Stability against breakup of ⁹Be p̄ p̄ K⁻

Four point charges move in continuous three-dimensional space, with H = Σ pᵢ²/2mᵢ + Σᵢ<ⱼ qᵢqⱼ/rᵢⱼ and ħ = 1. Particles 1 to 4 are ⁹Be, p̄, p̄, K⁻, with charges +4, −1, −1, −1 and masses 79.43, 8.88, 8.88, 4.672 in muon masses, so that energies are in muonic hartree. Only Coulomb forces act, and nothing decays. E is the bottom of the spectrum, at zero total momentum, with identical particles symmetric in space. Labels such as 12 name groups of particles. Is there a bound state, and by how much?

All bounds are rounded outwards (lower ones down, upper ones up). Percentages come from the printed numbers and, except the first trial function's, are rounded down.

By the HVZ theorem the continuum starts at the lowest breakup into two fragments. A trial energy proves binding only against lower bounds on those. A fragment with no attraction counts as 0, and a pair with attraction −g/r and ν = 1/mᵢ + 1/mⱼ has −g²/(2ν). Triples are bounded below by a verified local energy (Barta) or by their pairs. Upper bounds come from Gaussians or from their own breakups. Rounded outwards:
12 (⁹Be p̄), 13: g = 4, ν = 1/79.43 + 1/8.88, energy [−63.897, −63.896]
14 (⁹Be K⁻): g = 4, ν = 1/79.43 + 1/4.672, energy [−35.300, −35.299]
123 (⁹Be p̄ p̄): [−109.106, −108.929], at least 70% below its pair 12
124 (⁹Be p̄ K⁻), 134: [−86.351, −86.180], at least 34% below its pair 12

The breakups, up to symmetry, are:
fragments | their charges | energy
123 + 4 | +2, −1 | [−109.106, −108.929]
124 + 3 | +2, −1 | [−86.351, −86.180]
12 + 34 | +3, −2 | [−63.897, −63.896]
14 + 23 | +3, −2 | [−35.300, −35.299]
234 + 1 | −3, +4 | 0
The lowest is 123 + 4. If the lowest breakup has oppositely charged fragments, their 1/r tail binds them. Here every breakup is of that type. So the system is bound whatever a trial function gives.

A first trial function is exp(−Σ aᵢⱼrᵢⱼ²), with a₁₂ = a₁₃ = 240, a₁₄ = 30 and the rest zero. Its kinetic energy is (3/2)Σaν ≈ (3/2)(2 × 240 × 0.1252 + 30 × 0.2266) ≈ 100.3. Each ⟨1/r⟩ is √(8/(πΩ)), where Ω is the pair's resistance in a network of conductances aᵢⱼ: Ω₁₂ = Ω₁₃ = 0.004167, Ω₁₄ = 0.03333, Ω₂₃ = 0.008333, Ω₂₄ = Ω₃₄ = 0.03750. The potential energy is −8 × 24.72 − 4 × 8.741 + 17.48 + 2 × 8.241 ≈ −198.8. The total, about −98.5, is 9.7% short of −109.106.

Sums of such Gaussians, symmetrized and with every aᵢⱼ locally optimized as a random search adds terms, under a growing cap on their widths, give in ball arithmetic the upper bounds U. Margins are relative, and rounded down.
Gaussians | U | margin below −109.106 | below −108.929 (no proof) | seconds
1 | −106.0 | −2.85% | −2.69% | 0.02
3 | −116.6 | 6.86% | 7.04% | 0.08
8 | −119.8 | 9.80% | 9.97% | 0.3
20 | −120.447 | 10.3% | 10.5% | 1.2
60 | −120.559 | 10.4% | 10.6% | 3.2
200 | −120.564 | 10.5% | 10.6% | 14

U first passes −109.106 with three Gaussians. The system is bound, by at least 11.4. A separate splitting of H into triples gives E ≥ −121.22, so the binding energy is at most 12.3.

In the last trial state (⟨1/r⟩ is rounded so as to raise the energy, and ⟨r⟩ is uncertified):
pairs | qᵢqⱼ | ⟨1/r⟩ | ⟨r⟩ | ⟨r⟩ of the pair alone
12, 13 | −4 | 28.750 | 0.0537 | 0.0470
14 | −4 | 11.981 | 0.132 | 0.0850
23 | +1 | 17.260 | 0.0788 | –
24, 34 | +1 | 9.7723 | 0.146 | –